A spin-1 Coulomb problem with Rashba coupling, in a Zeeman field

In effective atomic units, H = ½p² + 2(S_xp_y − S_yp_x) − S_z − 1/r, with spin-1 matrices S. Enclose E, the lowest level with J_z = L_z + S_z = 0, in the 2D continuum.

Bounds, including intermediate ones, are rounded outwards (lower ones down, upper ones up), and each ε up to which W ≥ 0 is proved is rounded down. Gaps and percentages come from the printed numbers.

Without the attraction, H₀ has the lowest band ½p² − √((2p_y)² + (2p_x)² + 1²). At its minimum the spin makes an angle with the field whose cosine is 0.25, and the energy is E₀ = −2²/2 − 1²/8 = −2.125.

Absorbing the coupling into a matrix gauge field costs at most (4 + 4)/2, so the diamagnetic inequality gives E ≥ −2 − 4 − 1 = −7. Giving 0.25p² to the attraction puts its lowest level in this sector, n = 1/2, at −2/0.5. Then the band of H₀ − 0.25p² starts at −2²/1 − 0.5·1²/8 = −4.0625. Together, E ≥ −8.063. From above, the trial function e^(−λr) with n, m, spin = 1/2, 0, 0 has ⟨H⟩ = 0.5λ² − 2λ, and λ = 2 gives E ≤ −2.

To prove E ≥ ε, show that H − ε has no negative eigenvalue. For a share t of the kinetic energy, write H − ε = [t(p² + λ²)/2 − 1/r] + W. The bracket is diagonal in the Sturmians, which are Coulomb functions with the common exponent λ and ⟨1/r⟩ = 1. Its entries are tλn − 1, with n = radial nodes + |m| + ½, so only the first few are negative. If W ≥ 0, then W ≥ WP(PWP)⁻¹PW for any projector P (Aronszajn), and with P on a few Sturmians that leaves a finite matrix. For one function φ, with w = ⟨s, Wφ⟩ on each Sturmian s, the determinant changes sign, so that one negative eigenvalue is lifted, if ⟨φ, Wφ⟩ + Σw²/(tλn − 1) < 0. Sturmians left out of a table have w = 0.

Take t = 0.38, λ = 3.5 and ε = −5.64. Then the band of H₀ − 0.19p² starts at −2²/1.24 − 0.62·1²/8 ≥ −3.30331. That is at least ε + tλ²/2 = −3.3125, so W ≥ 0. For the single Sturmian φ with n, m, spin = 1/2, 0, 0, which S_z annihilates,
  Wφ = [1.085/r − 0.485 + 2(S_xp_y − S_yp_x)]φ.
The table has each operator's element between s and φ at λ = 1. By scaling, w is their sum with the weights −0.485/3.5 ≈ −0.13857 and 2, plus 1.085 for s = φ.
s (n, m, spin) | overlap | S_xp_y − S_yp_x | w | tλn − 1 | w²/(tλn − 1)
1/2, 0, 0 | 1/2 | 0 | 1.016 | −0.335 | −3.081
3/2, 0, 0 | −1/2 | 0 | 0.06929 | 0.995 | 0.0048
3/2, 1, −1 | 0 | 1/2 | 1.000 | 0.995 | 1.005
3/2, −1, +1 | 0 | −1/2 | −1.000 | 0.995 | 1.005
The last column and ⟨φ, Wφ⟩ = 1.016 add up to −0.050 < 0. That lifts the bracket's only negative entry, so E ≥ −5.64.

A mixture φ = Σ c·s does better, at t = 0.39, λ = 3 and ε = −5.26. Then the band of H₀ − 0.195p² starts at −2²/1.22 − 0.61·1²/8 ≥ −3.35494. That covers ε + tλ²/2 = −3.505. With ⟨X⟩ for ⟨s, Xφ⟩ at λ = 3,
  w = ⟨s, Wφ⟩ = 1.83·n·c + 0.76⟨1⟩ + 2⟨S_xp_y − S_yp_x⟩ − ⟨S_z⟩.
s (n, m, spin) | c | ⟨1⟩ | ⟨S_xp_y − S_yp_x⟩ | ⟨S_z⟩ | w | tλn − 1 | w²/(tλn − 1)
1/2, 0, 0 | 20 | 3.3333 | −4.5000 | 0 | 11.833 | −0.415 | −337.40
3/2, 0, 0 | 0 | −3.3333 | 0 | 0 | −2.5333 | 0.755 | 8.5001
3/2, 1, −1 | −4 | −2.0000 | 10.000 | 2.0000 | 5.5000 | 0.755 | 40.066
3/2, −1, +1 | 5 | 2.5000 | −10.000 | 2.5000 | −6.8750 | 0.755 | 62.603
5/2, 0, 0 | 0 | 0 | 4.5000 | 0 | 9.0000 | 1.925 | 42.078
5/2, 1, −1 | 0 | 1.1547 | 0 | −1.1547 | 2.0323 | 1.925 | 2.1456
5/2, −1, +1 | 0 | −1.4434 | 0 | −1.4434 | 0.34642 | 1.925 | 0.0623
Here Σ cw = 180.3 and the last column sums to −181.9. Their total is negative, so E ≥ −5.26.

Now P takes all Sturmians with n ≤ N. The upper bound is Rayleigh–Ritz's in the same shells, with its own λ, and both are checked in interval arithmetic.
N | functions | λ | t | lower | upper | gap/binding | seconds, given λ
1/2 | 1 | 3.5 | 0.38 | −5.64 | −2.0 | 1.2 | 0.009
3/2 | 4 | 3.5 | 0.34 | −5.20 | −4.83 | 0.12 | 0.009
5/2 | 7 | 3 | 0.389 | −5.104 | −5.040 | 0.022 | 0.01
9/2 | 13 | 3 | 0.387 | −5.08690 | −5.08555 | 4.6e-4 | 0.01
13/2 | 19 | 3 | 0.387 | −5.0865422 | −5.086515 | 9.2e-6 | 0.01
19/2 | 28 | 3 | 0.38 | −5.086535073 | −5.086535000 | 2.5e-8 | 0.009
The binding energy obeys 2.961535000 ≤ E₀ − E ≤ 2.961535073, and relative gaps use its lower end. The earlier lower bounds fall short of the best upper one by 65% (diamagnetic inequality), 101% (shared kinetic energy), 19% (one-function projection) and 5.9% (mixture).

Perturbation theory from −2 adds −4 (|m| = 1) at second order. Its total, −6.000, is below the best lower bound by 31% of the binding energy.

At N = 9/2 and λ = 3, a small t leaves more Sturmians with tλn < 1, and a large t makes W ≥ 0 fail sooner:
t | 1/(tλ) | W ≥ 0 is proved up to ε = | lower
0.04 | 8.33 | −2.384 | none found
0.1 | 3.33 | −2.785 | −5.102
0.2 | 1.67 | −3.500 | −5.0897
0.387 | 0.861 | −5.081 | −5.08690
0.69 | 0.483 | −9.596 | −9.60

The best Ritz function's moments (uncertified), with the first trial's in brackets, are ⟨1/r⟩ ≈ 4.69 (4.00), ⟨r⟩ ≈ 0.405 (0.500), ⟨S_xp_y − S_yp_x⟩ ≈ −2.65 (0) and ⟨S_z⟩ ≈ 0.0955 (0). The weights of abs(m) = 0 and 1 are 0.6547 and 0.3453.

Other levels, bounded the same way:
sector | level | lower | upper | level − E ≥ | ≤
J_z = 1 | 1 | −4.8111 | −4.8110 | 0.2754 | 0.2756
J_z = 2 | 1 | −2.9651 | −2.9650 | 2.1214 | 2.1216
J_z = −1 | 1 | −3.9171 | −3.9170 | 1.1694 | 1.1696

The sector's lowest level of H + gS_z is concave in g, and its slope is the mean ⟨S_z⟩. So the chords between lower bounds at ±g and E ≤ −5.086535000 enclose that mean.
g | lower at g | lower at −g | mean ≥ | ≤
0.3 | −5.062259990 | −5.119607137 | 0.080 | 0.111
0.03 | −5.083714605 | −5.089443471 | 0.0940 | 0.0970
0.003 | −5.086249073 | −5.086821953 | 0.09530 | 0.09566